O(4) quantum rotors on the kagome lattice

Each site of the infinite kagome lattice (corner-sharing triangles) has a unit vector n with 4 components, whose squared angular momentum L² has levels l(l + 2). A site has 4 neighbours.
H = ½ Σ L_i² − 5 Σ_⟨ij⟩ n_i·n_j.
Bound the ground-state energy per site, e.

Bounds are rounded outwards (lower ones down, upper ones up). Gaps come from the printed bounds.

Write the coupling as −10n·γn, where the matrix γ has 1/4 on bonds. Then −1 ≤ γ ≤ 1, and dropping L² gives e ≥ −10. Next give each bond the share |γ_ij| of its ends' kinetic energy. Its ground state is rotation invariant, and there it is |γ_ij| times the pendulum L² − 20 cos θ, with cos θ = n_i·n_j, which is tridiagonal on the zonal harmonics C_l, since cos θ C_l = ((l + 2)C_(l+1) + l C_(l−1))/(2l + 2). Its off-diagonal entries are negative, so putting any positive numbers in place of the C_l bounds it by the least ratio of a row's value to its C_l. Successive ratios C_l/C_(l−1) = 0.591, 0.426, 0.315, 0.243, 0.237, 1, 1, … give at least −11.86. The shares add up to ½ per site, so e ≥ −5.930.

Completing a square gives L_i² ≥ div F_i − F_i² for any tangent field F_i. For a matrix B = b(γ), let F_i be the part of (Bn)_i tangent to the sphere, and s = n_i·(Bn)_i. Then L_i² ≥ 3(B_ii − s) + s² − (Bn)_i², and s² − 3s ≥ −9/4. What is left of H is a quadratic form in unit vectors, which its extreme eigenvalue bounds, so
e ≥ (3/2) tr b − 9/8 − ½ max(b² + 20γ),
with the trace taken per site and the maximum over −1 ≤ γ ≤ 1. Closed walks give tr γ² = 4/4² = 1/4, tr γ³ = 4/4³ = 1/16, tr γ⁴ = 28/4⁴, tr γ⁵ = 60/4⁵ and tr γ⁶ = 264/4⁶, while tr γ = 0.
b = 3.61 − 2.77γ has tr b = 3.61 and b² + 20γ = 13.0321 + 0.0006γ + 7.6729γ² ≤ 20.706, so e ≥ −6.063.
b = 4.43 − 2.68γ − 1.37γ² has tr b = 4.0875 and b² + 20γ = 19.6249 − 3.7448γ − 4.9558γ² + 7.3432γ³ + 1.8769γ⁴ ≤ 20.145, so e ≥ −5.067.
b = 4.48 − 2.31γ − 1.16γ² − 0.7γ³ has tr b = 4.14625 and b² + 20γ = 20.0704 − 0.6976γ − 5.0575γ² − 0.9128γ³ + 4.5796γ⁴ + 1.624γ⁵ + 0.49γ⁶ ≤ 20.097, so e ≥ −4.955.
The spherical model's b = √(20 − 20γ) has tr b ≥ 4.2640 by Gauss quadrature, so e ≥ −4.729, which is the spin-wave energy less 9/8.

From above, independent rotors with |ψ|² = exp(κ cos θ) have ⟨cos θ⟩ = m(κ) = I₂(κ)/I₁(κ) and energy (3/8)κm − 10m². At κ = 7.7, m = 0.8125 and e ≤ −4.255. If |ψ|² is the distribution of the directions of correlated Gaussian vectors, the bound is only −3.589.

The table collects the lower bounds, by the degree of b. Gaps to −4.255 are relative to the best trial state's |e|, 4.255.
method | e ≥ | gap | seconds
single bonds | −5.930 | 39% | –
degree 1 | −6.063 | 42% | 0.004
degree 2 | −5.067 | 19% | 0.007
degree 3 | −4.955 | 16% | 0.006
degree 5 | −4.792 | 13% | 0.01
degree 8 | −4.745 | 12% | 0.07
square root | −4.729 | 11% | 0.04
So −4.729 ≤ e ≤ −4.255. Second-order perturbation theory gives −(2 × 25)/12 ≈ −4.167, above a trial state. Spin waves give −10 + 3/2 × 4.264 ≈ −3.60, above a trial state.

With N components, the coupling scaled as N(N − 1), and the better lower bound's gap relative to the size of the upper bound:
N | factor | e ≥ (bonds) | e ≥ (square root) | e ≤ | state | gap
2 | 1/6 | −1.055 | −0.922 | −0.813 | product | 13%
3 | 1/2 | −3.026 | −2.485 | −2.224 | product | 12%
5 | 5/3 | −9.76 | −7.66 | −6.91 | product | 11%
9 | 6 | −34.40 | −26.23 | −23.78 | product | 10%
16 | 20 | −113.42 | −85.11 | −79.81 | Gaussian | 6.6%
32 | 248/3 | −465.60 | −345.88 | −335.05 | Gaussian | 3.2%